Bounds from concavity in the extended Hubbard model of poly(o-phenylene ketone)

An infinite chain of C7H4O units is modelled by one π orbital on each of the sites A, B, C, D, E, F, G (carbon); L (carbonyl oxygen). Each cell's bonds, with the far end's cell offset in brackets, are of six types:
  α: G–L, with t = 2.6
  β: A–B, with t = 2.4
  γ: A–F, B–C, with t = 2.4
  δ: C–D, E–F, with t = 2.4
  ζ: D–E, with t = 2.4
  θ: B–G, G–A(1), with t = 2.2
Coordination numbers are 3 for A, B and G, 2 for C, D, E and F, and 1 for L.

  H = Σ_bonds [−t T_ij + V q_i q_j] + Σ_sites [(U/2) q_i² + ε q_i],

with T_ij = Σ_σ (c†_iσ c_jσ + h.c.) and q_i = n_i − 1. Here V = 3 and U = 10; ε = 0 on A, B, C, D, E, F and G; ε = −2.4 on L. Energies are in eV. There is n = 1 electron per site, and e is the ground-state energy per site. What do energy bounds at other values of V prove about w = ⟨∂H/∂V⟩ per site, in any ground state at V = 3?

Bounds on e and w are rounded outwards (lower ones down, upper ones up). Gaps come from the printed numbers.

Here w = 0.125⟨q_i q_j on α bonds⟩ + 0.125⟨q_i q_j on β bonds⟩ + 0.25⟨q_i q_j on γ bonds⟩ + 0.25⟨q_i q_j on δ bonds⟩ + 0.125⟨q_i q_j on ζ bonds⟩ + 0.25⟨q_i q_j on θ bonds⟩, averaged over equivalent terms. The ground state at V = 3 is a trial state at any other V, so e(V) ≤ e(3) + (V − 3)w. A lower bound at a larger V therefore limits w from below, and one at a smaller V from above.

Lower bounds come from Anderson's argument. In a symmetry-averaged state equivalent terms have equal means, so one cell of H − μ Σ q_i has the same mean as any cluster operator h with the same total coefficient for each type of term. That mean is at least the lowest level of h over all particle numbers, or the sum of these if several clusters share h. The equivalent sites are A ~ B, C ~ F and D ~ E. The coefficients are optimized on the sites A0 D0 E0 F0 (I) and A0 B0 G0 L0 (II), and then on A0 B0 C0 D0 E0 G0 L0 and B0 C0 D0 E0 G0 L0 A1, in 9 s a point. Sites are named by position, so B1 is site B of cell 1. Upper bounds are from matrix-product states of bond dimension up to 56. The gap between the two is given relative to the energy that the upper bound gains over uncorrelated sites, filled at random so as to minimize just the on-site terms. These have energy 0.

At V = 3, with sites numbered from 1 as listed, the coefficients on four sites, at μ = −1.06, round to
  h on I = −4.8 T_14 − 4.8 T_34 − 2.4 T_23 + 2.69 q_1² + 10 q_4² + 0.65 q_2² + 9.35 q_3² + 6 q_1 q_4 + 6 q_3 q_4 + 3 q_2 q_3 + 1.8 q_1 + 2.12 q_4 + 1.14 q_2 + 0.98 q_3.
  h on II = −2.6 T_34 − 2.4 T_12 − 4.4 T_23 − 1.08 q_1² + 8.39 q_2² + 5 q_3² + 5 q_4² + 3 q_3 q_4 + 3 q_1 q_2 + 6 q_2 q_3 − 1.34 q_4 − 0.37 q_1 + 0.69 q_2 + 1.06 q_3.
With 0, 1, 2, … electrons the lowest levels are about 31.65, 7.12, −7.38, −10.43, −11.400, −7.95, −1.77, 15.61, 43.73 on I; 29.27, 9.24, −2.73, −8.38, −8.984, −8.982, −5.06, 7.78, 29.35 on II. The proved minima give e ≥ [−11.3997 − 8.9843]/8 = −2.548.

At V = 6, the coefficients on four sites, at μ = −0.91, round to
  h on I = −4.8 T_14 − 4.8 T_34 − 2.4 T_23 + 2.26 q_1² + 10 q_4² + 5.13 q_2² + 4.87 q_3² + 12 q_1 q_4 + 12 q_3 q_4 + 6 q_2 q_3 + 1.72 q_1 + 1.82 q_4 + 0.92 q_2 + 0.9 q_3.
  h on II = −2.6 T_34 − 2.4 T_12 − 4.4 T_23 + 0.97 q_1² + 6.77 q_2² + 5 q_3² + 5 q_4² + 6 q_3 q_4 + 6 q_1 q_2 + 12 q_2 q_3 − 1.49 q_4 − 1.05 q_1 + 1.15 q_2 + 0.91 q_3.
The levels are about 46.90, 11.89, −7.03, −15.31, −16.513, −13.23, −2.61, 19.18, 57.62 on I; 42.22, 14.54, −2.03, −10.19, −12.631, −12.46, −6.50, 11.55, 41.26 on II. The proved minima give e ≥ [−16.5133 − 12.6312]/8 ≥ −3.644.

The table's other lower bounds, including all those on 7 sites, come from separate certificates that are not shown. Unless stated otherwise, what follows uses the better lower bound in each row.
V | lower bound, 4 sites | lower bound, 7 sites | upper bound | gap
0 | −2.003 | −1.580 | – | –
0.75 | −2.116 | −1.655 | – | –
1.5 | −2.242 | −1.739 | −1.645 | 5.7%
2.25 | −2.385 | −1.833 | – | –
3 | −2.548 | −1.940 | −1.841 | 5.4%
4.5 | −2.977 | −2.246 | – | –
6 | −3.644 | −2.945 | −2.840 | 3.7%
9 | −6.009 | −5.708 | – | –
12 | −9.063 | −8.888 | – | –

The chords from V = 3 are:
  to 0: w ≤ (−1.841 + 1.580)/3 ≤ −0.087
  to 0.75: w ≤ (−1.841 + 1.655)/2.25 ≤ −0.082
  to 1.5: w ≤ (−1.841 + 1.739)/1.5 ≤ −0.068
  to 2.25: w ≤ (−1.841 + 1.833)/0.75 ≤ −0.010
  to 4.5: w ≥ (−2.246 + 1.841)/1.5 ≥ −0.270
  to 6: w ≥ (−2.945 + 1.841)/3 ≥ −0.368
  to 9: w ≥ (−5.708 + 1.841)/6 ≥ −0.645
  to 12: w ≥ (−8.888 + 1.841)/9 ≥ −0.783
So −0.270 ≤ w ≤ −0.087, from V = 4.5 and 0. The trial state has −0.151 (uncertified). With four sites the range is −0.601 to 0.054. The short chord to 2.25 is not the best, and over so small a step the gap 0.099 amounts to 0.13 in w.

At V = 1.5 the best chords go to 3 and 0: w ≥ (−1.940 + 1.645)/1.5 ≥ −0.197 and w ≤ (−1.645 + 1.580)/1.5 ≤ −0.043, against −0.114 in the trial state.
At V = 6 the best chords go to 9 and 4.5: w ≥ (−5.708 + 2.840)/3 ≥ −0.956 and w ≤ (−2.840 + 2.246)/1.5 ≤ −0.396, against −0.785 in the trial state.
Thus w falls by at least 0.199 from V = 1.5 to 6. Concavity also fills in the table: e(3.75) is at least the average of −1.940 and −2.246, so at least −2.093, and at most −1.841 + 0.75 × (−0.087) ≤ −1.906 eV.